Local-energy lower bounds in the ³S sector of charges −1, −1, +5 with masses 1, 1, 1

Particles 1, 2 and 3 have charges −1, −1, +5 and masses 1, 1, 1, and move in continuous space. The first two are identical, with spin ½. With ħ = 1,
H = p₁²/2 + p₂²/2 + p₃²/2 − 5/r₁ − 5/r₂ + 1/r₁₂,
where r₁ and r₂ are measured from particle 3 and p₃ = −p₁ − p₂.
The ³S sector has L = 0, even parity and antisymmetry in the positions of 1 and 2. Its continuum starts at E∞ = −6.25, the 1s energy of the pair (1, 3), whose reduced mass is 0.5. Bound the bottom E₁ of its spectrum from below without knowing any higher level, with gaps relative to the binding energy B = E∞ − E₁.

Bounds and the final range are rounded outwards (lower ends down, upper ends up). Gaps come from the printed numbers.

Barta's inequality. Exchange symmetry forces a node on r₁ = r₂. Take φ = N exp(−S) with N = (r₂² − r₁²), which needn't be normalizable. Writing ψ = φf gives ⟨H⟩ = ∫ |φ|² Σᵢ|∇ᵢf|²/(2mᵢ) + ⟨Hφ/φ⟩, so E₁ is at least the infimum of the local energy Hφ/φ = V + Σᵢ(ΔᵢS − |∇ᵢS|² + 2∇ᵢS·∇ᵢN/N)/(2mᵢ), as the kinetic energy annihilates N. The poles of the potential V cancel if S's slope in each distance is exactly that pair's reduced mass times its attraction, divided by 1 plus the order of N's zero where that pair meets, here 0.5 × 5 and −0.5 × 1/2. That gives S₀ = 2.5r₁ + 2.5r₂ − 0.25r₁₂ and, with θᵢ the angle at particle i,
Hφ/φ = −12.5625 + 0.625 cos θ₁ + 0.625 cos θ₂ − 6.25 cos θ₃ + (10 + 5 cos θ₃)/(r₁ + r₂),
whose last term is positive and vanishes far out. The rest is least on a straight line, since a stationary triangle would need all three cosines' coefficients to share a strict sign. With particle 1, 2 or 3 in the middle it is −18.8125, −18.8125 or −5.0625, so E₁ ≥ −18.8125. Dropping the repulsion and p₃² gives −15.625, which is better. From above, 142 Hylleraas terms give E₁ ≤ −7.44166, which sets the scale B ≈ 1.192.

Cubic corrections. Take S = S₀ + P/(ℓ² + r₁² + r₂²) with ℓ = 5, where the cubic P leaves those slopes unchanged wherever two particles meet. Hφ/φ is concave in P, so the best P solves a convex problem. Its terms were dropped one at a time, always the one least missed on a sample of triangles. The table admits them in the reverse order, and gives the best bound so far:
term added | E₁ ≥ | gap/B
(r₁³ + r₂³) | −11.29 | 3.2
(r₁² + r₂²) | −10.74 | 2.8
(r₁ + r₂)(r₁r₂ − r₁₂²) | −9.22 | 1.5
r₁₂² | −8.98 | 1.3
r₁₂³ | −8.7 | 1.1
[r₁r₂(r₁ + r₂ − r₁₂) + r₁₂(r₁² + r₂²)/2] | −8.61 | 0.98
With all the terms, ℓ = 0.4 gives −10.15, ℓ = 0.9 gives −9.56, ℓ = 2 gives −8.81 and ℓ = 10 gives −9.22.

Certificates. Clearing denominators turns Hφ/φ − E into a polynomial of degree 12, and its Bernstein coefficients are checked to be nonnegative on boxes of size and shape that cover all triangles, however large. With P's coefficients rounded, which can cost a little,
P = −2.7(r₁³ + r₂³) proves E₁ ≥ −11.3;
P = −7.1(r₁² + r₂²) + 1.4r₁₂² − 1.5(r₁³ + r₂³) − 0.15r₁₂³ − 0.46(r₁ + r₂)(r₁r₂ − r₁₂²) proves E₁ ≥ −8.75. On a few triangles, the local energy of S₀ compares as follows with that for the last P, whose three parts use the unrounded slopes:
r₁, r₂, r₁₂ | Hφ/φ for S₀ | S's three slopes | V | terms linear in S | quadratic term | Hφ/φ
2, 4, 6 | −4.2 | 1.82, 0.413, 0.499 | −3.6 | −0.2 | −4.1 | −7.9
2, 10, 8 | −17.6 | 2.35, 0.380, 0.385 | −2.9 | 3.0 | −5.9 | −5.8
2, 10, 12 | −4.6 | 2.54, 0.219, 0.535 | −2.9 | 2.1 | −7.7 | −8.5
4, 20, 20 | −12.1 | 2.54, 0.508, 0.470 | −1.45 | 1.44 | −7.42 | −7.43
6, 8, 10 | −11.0 | 1.44, 0.682, 0.644 | −1.4 | 0.2 | −3.8 | −5.0
8, 10, 2 | −18.0 | 1.57, 1.10, −0.0547 | −0.6 | 0.7 | −5.4 | −5.3

What holds the cubic bound down at ℓ = 5. The dual optimum (uncertified) is a distribution over the triangles where Hφ/φ is least, here with r₁ ≤ r₂. Each row merges nearby triangles and shows the heaviest:
weight | r₁, r₂, r₁₂
48% | 0.34, 1.65, 1.31 (flat)
21% | 1.55, 6.35, 7.90 (flat)
20% | infinitely large, as ≈ 0 : 1.00 : 1.00 (flat)
11% | 8.6, 31.3, 36.5
< 1% | all others

Higher degrees. Take S = S₀ + P/(ℓ² + r₁² + r₂²)ⁿ, with P of degree 2n + 1 and ℓ from a coarse scan:
n | coefficients | ℓ | E₁ ≥ | gap/B | seconds
1 | 6 | 5 | −8.61 | 0.98 | 0.5
2 | 23 | 5 | −7.5116 | 0.059 | 2
3 | 55 | 3 | −7.4563 | 0.012 | 9
4 | 106 | 2 | −7.44418 | 0.0021 | 50
So −7.44418 ≤ E₁ ≤ −7.44166. The binding energy lies between 1.19166 and 1.19418.